Second-order bounds on the dipole moment μ_z of trans-HBOH

HBOH is a chain H–B–O–H′ with dihedral angle τ (0° is cis), with z pointing from B to O and H in the yz plane on the +y side. It has B–H = 1.21 Å, B–O = 1.33 Å, O–H′ = 0.97 Å, ∠HBO = 121°, ∠H′OB = 115° and τ = 180°. Ĥ is the Coulomb Hamiltonian of 7 electrons (8 more are frozen) in 8 orbitals: 5a′² 6a′² 1a″² 7a′¹ of Hartree–Fock (ROHF) in cc-pVDZ, and the 4 virtual combinations closest to the STO-3G space. Its rounded integrals define a finite-basis problem, not the continuum one. Energies are in Eh, with totals counted from E(ROHF) = −100.693 Eh. The spin-averaged Fock levels are 5a′ −0.614 (88% on O), 6a′ −0.555 (48% on H), 1a″ −0.552 (87% on O), 7a′ −0.092 (91% on B), 2a″ 0.265 (88% on B), 8a′ 0.496 (54% on H′), 9a′ 0.694 (50% on B) and 10a′ 0.769 (63% on B). Percentages are uncertified weights of orbitals on atoms and, below, of vectors in excitations i → a of the ROHF determinant (only the largest are listed).

ψ is the lowest of 1204 ²A′ states (in Cs), and A is the dipole moment μ_z, Σqz over all charges q, about the centre of nuclear charge (in D). Operators are projected on these states. Enclose ⟨A⟩ in ψ with a width quadratic in the error of the trial states φ: configuration interaction truncated by excitation rank. A sharp floor under the second level may be used. Bounds are rounded outwards. Widths are taken from the printed bounds; other table entries, intermediate steps and diagnostics use unrounded values.

As exceptions, shares of the width and ratios quoted in the text come from the printed numbers. The bound s on the sine of φ's angle to ψ is rounded up.

The one-electron matrix of A has the rounded eigenvalues −4.48, −2.96, −2.59, 1.02, 3.67, 3.74, 6.32, 6.81, and the frozen electrons add −5.72. Filling the unrounded ones from either end with 4 up spins and 3 down spins gives A₋ = −24.8 ≤ A ≤ A₊ = 31.7. The second ²A′ level (89% 6a′ → 7a′), rounded down, is β = 0.311. A verified Cholesky factorization of Ĥ − β plus a rank-one term proves that only ψ lies below it (this step needs the whole matrix, and is not timed below). Let E and a be the means in φ, r = (Ĥ − E)φ, σ = ‖r‖ and f = (A − a)φ. By Temple and Eckart, the sine of φ's angle to ψ is at most s = σ/√(σ² + (β − E)²).

For x ⊥ φ, subtracting [Ĥ, |x⟩⟨φ| − |φ⟩⟨x|] from A leaves ⟨A⟩ unchanged since ψ is an eigenstate (the hypervirial theorem). In φ, the mean becomes a′ = a − 2⟨r, x⟩ and the spread ρ = ‖f − Kx‖, where K is Ĥ − E projected off φ. Splitting ψ along and across φ then puts ⟨A⟩ between a′ ∓ 2sρ + s²(A∓ − a′ ∓ 2σ‖x‖), and solving Kx ≈ f removes the term linear in s.

CISDTQ has E = −0.0316 and σ = 0.006372, so s = 0.006372/√(0.006372² + 0.3426²) ≈ 0.0186. It has a = 1.0485, ‖f‖ = 4.424 and ⟨r, f⟩ = 0.000150. On f, K has mean 0.73383 and root mean square 0.76609, so the best multiple is x = (0.73383/0.76609²) f = 1.25 f, with ρ = 4.424×√(1 − (0.73383/0.76609)²) ≈ 1.3. With x minimizing ρ among m vectors f, Kf, …:
m | ms | ρ | ‖x‖ | a′ | 2sρ | lower | upper
0 | – | 4.42 | 0 | 1.0485 | 0.165 | 0.87 | 1.23
1 | 20 | 1.27 | 5.53 | 1.0481 | 0.0472 | 0.99 | 1.11
2 | 33 | 0.735 | 6.26 | 1.0491 | 0.0273 | 1.012 | 1.088
4 | 56 | 0.274 | 6.78 | 1.0482 | 0.0102 | 1.029 | 1.070
8 | 90 | 0.0386 | 6.93 | 1.0484 | 0.00143 | 1.038 | 1.061
16 | 120 | 0.00120 | 6.94 | 1.0484 | 4.48×10⁻⁵ | 1.039 | 1.060
32 | 190 | 3.22×10⁻⁷ | 6.94 | 1.0484 | 1.20×10⁻⁸ | 1.039 | 1.060

At m = 8 the bounds are 1.0484 − 0.00143 − 0.000346×(25.85 + 0.088) and 1.0484 + 0.00143 + 0.000346×(30.65 + 0.088). The two terms in ρ are then 12% of the width, against 92% at m = 0. The last x is 42% 1a″ → 2a″, 14% 5a′ → 7a′ and 13% 6a′ → 8a′, and its largest contributions to a′ − a are −2.7×10⁻⁵ (6a′² 1a″² 7a′ → 2a″² 9a′² 10a′), −1.8×10⁻⁵ (5a′ 6a′² 1a″² → 2a″² 9a′² 10a′) and 1.5×10⁻⁵ (5a′ 6a′² 1a″² → 7a′ 2a″² 9a′ 10a′).

Diagonalization gives 1.04846, from which these errors are counted. Each row uses the first m within 15% of its best width, and the last column divides its width by 0.286, the distance from ROHF's 0.762 to the uncertified true 1.048 (A₋ or A₊ marks a bound no better than that):
φ | dimension | σ | s | error of a | of the last a′ | width at m = 0 | m used | lower | upper | relative width
ROHF | 1 | 0.216 | 0.571 | −0.29 | −0.023 | 30 | 2 | −10 | 14 | 84
CIS | 20 | 0.216 | 0.570 | −0.27 | −0.020 | 30 | 2 | −10 | 14 | 84
CISD | 148 | 0.0555 | 0.161 | 0.0040 | −0.0036 | 4.4 | 8 | 0.3 | 1.9 | 5.6
CISDT | 504 | 0.0285 | 0.0830 | −0.0053 | −0.00043 | 1.9 | 8 | 0.86 | 1.27 | 1.4
CISDTQ | 936 | 0.00637 | 0.0186 | 1.3×10⁻⁵ | −2.6×10⁻⁵ | 0.36 | 8 | 1.038 | 1.061 | 0.080
CISDTQ5 | 1154 | 0.000958 | 0.00280 | −5.0×10⁻⁶ | −1.7×10⁻⁷ | 0.051 | 16 | 1.04825 | 1.04872 | 0.0016

From CIS to CISDTQ5, s falls 200-fold, the plain width 590-fold and the corrected one 51000-fold. The ROHF value, 0.761922, is first excluded by CISDT, and CISDTQ5 proves that correlation in this space raises ⟨A⟩ by 0.28632 to 0.28680 D. ⟨A⟩ is positive, as CISD is the first to prove. Of the uncertified shift, 0.286, changes of occupation (chiefly 5a′ −0.009, 6a′ −0.019, 1a″ −0.017, 2a″ +0.020 and 9a′ +0.013) supply 0.072. The other 0.214 is off-diagonal, A_pq times the density matrix, with its largest terms from 1a″–2a″ (2×1.80×0.0539 ≈ 0.19), 5a′–7a′ (2×1.31×0.0161 ≈ 0.042) and 6a′–10a′ (2×1.05×(−0.0174) ≈ −0.037).

Changing B–O from 1.33 Å, with new orbitals, CISDTQ5 gives:
B–O | ROHF | range | s | m | ρ | a′ | lower | upper
1.20 Å | 1.42 | [−23.5, 29.7] | 0.0030 | 16 | 0.0011 | 1.66196 | 1.66172 | 1.66222
1.60 Å | −0.6 | [−25.9, 36.9] | 0.0033 | 16 | 0.0021 | −0.15587 | −0.15616 | −0.15547
1.80 Å | −1.56 | [−23.9, 43.8] | 0.0035 | 32 | 4.6×10⁻⁵ | −0.90552 | −0.90581 | −0.90497
2.10 Å | −2.85 | [−23, 55.4] | 0.0094 | 32 | 0.0014 | −1.5973 | −1.5993 | −1.5922

So ⟨A⟩ falls at each step from 1.20 Å to 2.10 Å, and it has opposite signs at 1.33 Å and 1.60 Å.